# A lower bound from sets of anticommuting Pauli strings: two C–S π bonds of carbon disulfide with its C–S3 bond stretched to 3.20 Å

Carbon disulfide (CS₂, SMILES S=C=S, with its heavy atoms numbered from the left), with its C–S3 bond stretched from 1.55 to 3.20 Å. It lies along z. Bond lengths in Å: S1–C 1.55. We keep 4 electrons in 4 atom-centred combinations of RHF/6-31G orbitals, and freeze the other 34. They are 1 = px(S1), 2 = px(C), 3 = py(S1), 4 = py(C). Only the Coulomb integrals (pp|qq) and the larger exchange integrals (pq|pq) are kept, and the mean field of the others is included in h.

H = Σ h_pq E_pq + ½ Σ (pq|rs) (E_pq E_rs − δ_qr E_ps), where E_pq = a†_p↑ a_q↑ + a†_p↓ a_q↓. It is defined by these rounded integrals, in units of 5 millihartree, with h_pq = h_qp and (pq|rs) = (qp|rs) = (rs|pq). Any others are zero.
h11 = −322, h22 = −274, h33 = −322, h44 = −274, h12 = −24, h34 = −24
(11|11) = 99, (11|22) = 57, (11|33) = 87, (11|44) = 56, (22|22) = 125, (22|33) = 56, (22|44) = 112, (33|33) = 99, (33|44) = 57, (44|44) = 125
(13|13) = 6, (24|24) = 7

Proved bounds are rounded outwards, and the gaps between them come from the printed numbers. Means, estimates and other approximate numbers below are rounded one at a time, so a list of them can miss its exact total in the last digit, and one that shows as zero may just be small. The bounds and gains that are used to compare choices come from unrounded coefficients, so a proof with rounded ones can differ from them. Choices that are combined are tuned again together, so their gains do not simply add.

The aim is to bound the lowest energy E with two up and two down electrons from below, mainly by using which terms of H anticommute.

## Pauli strings

Give each spin orbital a qubit, and write a string as its 4 up qubits, a dot and its 4 down qubits. The Jordan–Wigner mapping turns an occupation into (1 − Z)/2, and a hop a†_p a_q + a†_q a_p into (XZ…ZX + YZ…ZY)/2, running from p to q. With fixed numbers of up and down electrons, exchanging X and Y in a half that has an even number of each, as all of ours do, leaves a string's mean unchanged, and so does exchanging the two halves, in a ground state that is even or odd under reversing all spins. So we may add up the coefficients of such equivalent strings, and later use whichever of them is convenient. Then E is the mean, in that ground state, of
−661.5 + 75.5 ZIII·IIII − 10 IZII·IIII + 75.5 IIZI·IIII − 10 IIIZ·IIII + 28.5 ZZII·IIII + 40.5 ZIZI·IIII + 28 ZIIZ·IIII + 24.75 ZIII·ZIII + 28.5 ZIII·IZII + 43.5 ZIII·IIZI + 28 ZIII·IIIZ + 28 IZZI·IIII + 52.5 IZIZ·IIII + 31.25 IZII·IZII + 28 IZII·IIZI + 56 IZII·IIIZ + 28.5 IIZZ·IIII + 24.75 IIZI·IIZI + 28.5 IIZI·IIIZ + 31.25 IIIZ·IIIZ − 48 XXII·IIII − 48 IIXX·IIII + 6 XZXI·XZXI + 7 IXZX·IXZX

Each string P has P² = 1, so 1 ± P = (1 ± P)²/2 is a square. Bounding every string by itself gives E ≥ −661.5 − 810.5 = −1472.

## A trial state

H is small enough to diagonalize numerically, so we use the ground state and its energy to choose a short trial state, allowing up to nine configurations and 36 determinants in all. For an upper bound, mix these configurations, where |20↑↓⟩ means a†_1↑ a†_1↓ a†_3↑ a†_4↓ acting on the vacuum, and so on:
φ1 = |20↑↓⟩ − |20↓↑⟩ + |↑↓20⟩ − |↓↑20⟩
φ2 = |↑↓↑↓⟩ − |↑↓↓↑⟩ − |↓↑↑↓⟩ + |↓↑↓↑⟩
φ3 = |2020⟩
φ4 = |2002⟩ + |0220⟩
φ5 = |↑↓02⟩ − |↓↑02⟩ + |02↑↓⟩ − |02↓↑⟩
φ6 = |0202⟩
The determinant |20↑↓⟩ has the energy −2·322 − 322 − 274 + 99 + 2·87 + 2·56 + 57 − 6 = −804. By the Slater–Condon rules, the lower triangle of ⟨φi|H + 804|φj⟩ is
φ1: 0
φ2: −192, 122
φ3: −96, 0, 50
φ4: −96, 0, 0, 120
φ5: 0, −192, 0, −96, 684
φ6: 0, 0, 0, 0, −96, 392
Take ψ = 50 φ1 + 31 φ2 + 43 φ3 + 23 φ4 + 9 φ5 + 2 φ6. Then ⟨ψ|H + 804|ψ⟩ = −1048992 and ⟨ψ|ψ⟩ = 17079, so E ≤ −804 − 1048992/17079 ≤ −865.41.

## Using the numbers of electrons

A term c P wastes |c| + c ⟨P⟩, which we work out, like the later slacks and sums of squares, from unrounded means. In ψ, the strings with only Z waste about 578.3, and the others waste 28.2. But the numbers of electrons are fixed, so
M↑ = ZIII·IIII + IZII·IIII + IIZI·IIII + IIIZ·IIII
is zero. So we can add ½ (M B + B M) for any B, which is the product M B without the pairs of strings that anticommute. Each string in B adds its coefficient to all its products with a single Z, so it can reduce several of them at once. We can also subtract a product (1 ± P)(1 ± P′) of commuting strings, which is a square, and wastes little if one factor nearly vanishes in ψ. We let B have a constant, each single Z and each hop with a nonzero (pq|rr), and allow every product in which P and P′ are single Z, or are ZZ that share a Z. We expect good multiples to cancel the strings whose signs are wrong for ψ, and to leave large ones with the right sign, as the next step will need those. To find the multiples, we don't use ψ, but look ahead, and tune them for a high bound together with sets of anticommuting strings of any size, with a small penalty on the products. We keep those multiples throughout, though others may suit single strings or pairs better. With multiples that were tuned numerically, together with anticommuting sets, adding
M↑ (−6.5 − 8.75 ZIII·IIII − 19.25 IZII·IIII − 8.75 IIZI·IIII − 19.25 IIIZ·IIII − 7.5 IIII·ZIII − 21 IIII·IZII − 7.5 IIII·IIZI − 21 IIII·IIIZ)
and subtracting
14.5(1 + ZIII·IIII)(1 + IIZI·IIII) + 13(1 + ZIII·IIII)(1 + IIII·ZIII) + 20(1 + ZIII·IIII)(1 + IIII·IIZI) + 0.5(1 + ZIII·IIII)(1 − IIII·IIIZ) + 3.25(1 − IZII·IIII)(1 − IIII·IZII) + 0.5(1 − IZII·IIII)(1 + IIII·IIZI) + 13(1 + IIZI·IIII)(1 + IIII·IIZI) + 3.25(1 − IIIZ·IIII)(1 − IIII·IIIZ) + 4.5(1 + ZIZI·IIII)(1 + ZIII·ZIII) + 4.25(1 + ZIZI·IIII)(1 + ZIII·IIZI) + 7(1 + IZIZ·IIII)(1 + IZII·IZII) + 7(1 + IZIZ·IIII)(1 + IZII·IIIZ)
leaves the constant −808.25 and these strings.

| string | coefficient | mean in ψ |
| --- | --- | --- |
| ZIII·IIII | 8 | −0.39 |
| IZII·IIII | −9.5 | 0.39 |
| IIZI·IIII | 8 | −0.39 |
| IIIZ·IIII | −9.5 | 0.39 |
| ZZII·IIII | 0.5 | −1.00 |
| ZIZI·IIII | −0.25 | 0.05 |
| ZIII·ZIII | −0.25 | −0.05 |
| ZIII·IIZI | −0.25 | 0.05 |
| IIZZ·IIII | 0.5 | −1.00 |
| XXII·IIII | −48 | 0.84 |
| IIXX·IIII | −48 | 0.84 |
| XZXI·XZXI | 6 | 0.00 |
| IXZX·IXZX | 7 | 0.00 |

The products waste about 38.3. Now the strings with only Z waste about 22.0 and the others 28.2, and bounding each by itself gives E ≥ −808.25 − 145.75 = −954.

## Pairs of anticommuting strings

Two strings anticommute when the number of places at which they have different letters, neither of them I, is odd. If all the strings in A = Σ c P anticommute with each other, their cross terms cancel and A² = Σ c². So for any r ≥ √(Σ c²), r + A ≥ (r + A)²/2r ≥ 0, and the whole set costs r in place of Σ |c|. We take r to be that root, rounded up. A small term x that joins a large term z then adds only about x²/2z. So we expect a string whose mean is small to do best with a partner that is large and already has the right sign. A large string can be divided among several sets, and it is best divided in proportion to the sizes of its partners.

Searching numerically through the 21 inequivalent pairs for the best bound, and then dropping any that add little, gives these.

| set | r | slack in ψ |
| --- | --- | --- |
| 8 ZIII·IIII − 15.7 XXII·IIII | 17.63 | 1.29 |
| −9.5 IZII·IIII − 18.6 XXII·IIII | 20.89 | 1.53 |
| 8 IIZI·IIII − 16.3 IIXX·IIII | 18.16 | 1.32 |
| −9.5 IIIZ·IIII − 19.4 IIXX·IIII | 21.61 | 1.57 |
| −12.3 IIXX·IIII + 6 YZYI·XZXI | 13.69 | 3.34 |
| −13.7 XXII·IIII + 7 IYZY·IXZX | 15.39 | 3.87 |

That leaves, outside any set,
0.5 ZZII·IIII − 0.25 ZIZI·IIII − 0.25 ZIII·ZIII − 0.25 ZIII·IIZI + 0.5 IIZZ·IIII
whose sizes add up to 1.75, with a slack of about 0.74 in ψ.
Hence E ≥ −808.25 − 17.63 − 20.89 − 18.16 − 21.61 − 13.69 − 15.39 − 1.75 = −917.37.

Repeating the numerical search, with sets of any size, and rounding the shares gives a bound of about −913.04 (computed, not proved). That closes no more than about a tenth of the gap to the upper bound, so we keep the pairs.

## Result

So −917.37 ≤ E ≤ −865.41 is proved for this Hamiltonian. The window is 51.96 wide (about 260 millihartree). Diagonalizing in floating point gives E ≈ −865.78, which isn't part of the proof.